Weighted clusters for a compass-type model on the square-octagon lattice, K = (−1, −1)

Spins 1/2 with Pauli matrices σ = (X, Y, Z) sit on the infinite square-octagon lattice (4.8²). Its 2D cell has four sites (A1 to A4), and A3(0,−1) is A3 shifted by (0,−1) cells. Each cell's six bonds form two symmetry classes:
class 1, K₁ = −1: x-bonds A1–A2, A1–A4, A2–A3, A3–A4 (making squares)
class 2, K₂ = −1: y-bond A1–A3(0,−1); z-bond A2–A4(1,0) (making dimers)
H = Σ K σᵞᵢσᵞⱼ counts each bond once. Here γ is the bond's own axis. Bound the ground-state energy per site, e.

Bounds are rounded outwards (lower ones down, upper ones up), and a tiny safety margin can shift even round values. Gaps and percentages come from the printed numbers.

Let k₁, k₂ be the means of ⟨σᵞσᵞ⟩ over each class. Then e = −k₁ − 0.5 k₂. A symmetry that permutes the bonds' axes permutes X, Y and Z with them, by a rotation that includes time reversal if the permutation is odd. A site's half of its bonds splits by axis into anticommuting sums, with norms (1, 0.5) at A1. Their squares add, so e ≥ −√(1² + 0.5²) ≥ −1.1181.

Any state bounds e from above. These repeat a unit along the given cell vectors, perhaps with commuting or disjoint gates on top, so that interval arithmetic can evaluate them on the infinite lattice.
optimized unit | repeated by | e ≤
four unentangled spins | (1,0) (0,1) | −1 + 10⁻⁶
four spins with 6 commuting gates exp(−iθSᶻSᶻ), one a bond, in local axes | (1,0) (0,1) | −1.0624
one 16-site cluster | (2,0) (1,−2) | −1.0310
one 16-site cluster joined by four 4-site gates | (2,0) (0,2) | −1.0626

For Anderson's cluster bound, spread one cell's total couplings, −4 for k₁ and −2 for k₂, over the matching terms in a cluster, to make an operator W. Averaged over its symmetry copies, ⟨W⟩ = 4e in the ground state, so e ≥ λ/4 for its lowest eigenvalue λ. The weights can be tuned, and other terms added with weights that cancel over equivalent places, since neither changes that average. These are six of 44 clusters tried with tuned weights, each the best trade-off of bound and simplicity in its size range, except IV, picked as a weaker contrast:
I, a class-2 bond with one of its four neighbours: A1, A3(0,−1), A2(0,−1)
II, a class-1 bond with its four neighbours: A1, A2, A3, A4, A3(0,−1), A4(1,0)
III, an octagon with one of its eight neighbours: A1, A2, A4(1,0), A1(1,0), A3(1,−1), A4(1,−1), A2(0,−1), A3(0,−1), A1(0,−1)
IV, a class-2 bond with its four neighbours and four further sites: A1, A3(0,−1), A2, A4, A2(0,−1), A4(0,−1), A3, A1(0,−1), A1(0,1), A3(0,−2)
V, A1 with its three neighbours and seven further sites: A1, A3(0,−1), A2, A4, A3, A2(−1,0), A4(1,0), A2(0,−1), A4(0,−1), A2(−1,−1), A4(1,−1)
VI, a class-2 bond with its four neighbours and eight further sites: A1, A3(0,−1), A2, A4, A2(0,−1), A4(0,−1), A2(−1,0), A4(1,0), A2(−1,−1), A4(1,−1), A1(1,0), A1(−1,0), A3(1,−1), A3(−1,−1)

The table has certified lower bounds on e, with the number of free weights in brackets. The gap is from a row's best bound to the best trial state's energy, relative to that energy's magnitude, 1.0626.
cluster | sites | bonds by class | equal weights | tuned weights | added pair terms | added four-site terms | gap | seconds
I | 3 | 1+1 | −1.1181 | none free | −1.1181 (1) | not run | 5.2% | <0.1
II | 6 | 4+2 | −1.1235 | −1.0679 (2) | −1.0679 (8) | −1.0679 (46) | 0.50% | 0.3
III | 9 | 5+4 | −1.0727 | −1.0647 (7) | −1.0647 (74) | not run | 0.20% | 0.5
IV | 10 | 8+3 | −1.1280 | −1.1181 (2) | −1.0662 (16) | not run | 0.34% | 0.6
V | 11 | 6+5 | −1.0936 | −1.0635 (4) | −1.0635 (53) | not run | 0.085% | 3
VI | 14 | 8+7 | −1.0673 | −1.0632 (3) | −1.0632 (32) | not run | 0.056% | 11
On VI, tuned weights close 87% of the gap from −1.0673 and added pair terms none.

Number the sites of III from 1 to 9. Each row's terms share its weight evenly.
for | terms | equal weight | mean in a ground state of that W | tuned weight
k₁ | 1–2 | −0.8 | 0.899 | −0.9
k₁ | 3–4 | −0.8 | 0.899 | −1
k₁ | 5–6 | −0.8 | 0.925 | −1
k₁ | 7–8 | −0.8 | 0.925 | −1
k₁ | 7–9 | −0.8 | 0.975 | −0.1
k₂ | 1–8 | −0.5 | 0.319 | −0.5
k₂ | 2–3 | −0.5 | 0.327 | −0.5
k₂ | 4–5 | −0.5 | 0.319 | −0.5
k₂ | 6–7 | −0.5 | 0.216 | −0.5
Equal weights let k₁ be 0.899 on 3–4 but 0.975 on the equivalent 7–9. Tuning gives these two terms the weights −1.0 and −0.10, and both means become 0.930 in a mixture of the tuned W's lowest states. With these rounded weights, interval Cholesky factorization proves W ≥ −4.2592, so e ≥ −1.0648. The table's −1.0647 comes from a separate certificate, with the weights tuned to seven decimals.

The best lower bound is the table's entry for VI with tuned weights, whose certificate isn't printed. So −1.0632 ≤ e ≤ −1.0626. Diagonalizing 16 sites with periods (2,0) (0,2) gives an uncertified −1.0629.

Retuning cluster V, without added terms, at other values of K₂ gives these bounds, beside its uncertified means:
K₂ | e ≥ | k₁ | k₂
−1.75 | −1.2040 | 0.76 | 0.50
−1.5 | −1.1468 | 0.84 | 0.41
−1.25 | −1.1003 | 0.89 | 0.33
−0.75 | −1.0355 | 0.96 | 0.19
−0.5 | −1.0157 | 0.98 | 0.13
0 | −1.0001 | 1.00 | 0.00
Used as a trial state at another K₂, the original ground state has energy e + (0.5 k₂)(K₂ + 1), which can't be below that row's bound. Since e ≤ −1.0626, K₂ = −0.75 gives k₂ ≥ (−1.0355 + 1.0626)/0.125 ≥ 0.216 and K₂ = −1.25 gives k₂ ≤ (−1.1003 + 1.0626)/(−0.125) ≤ 0.302.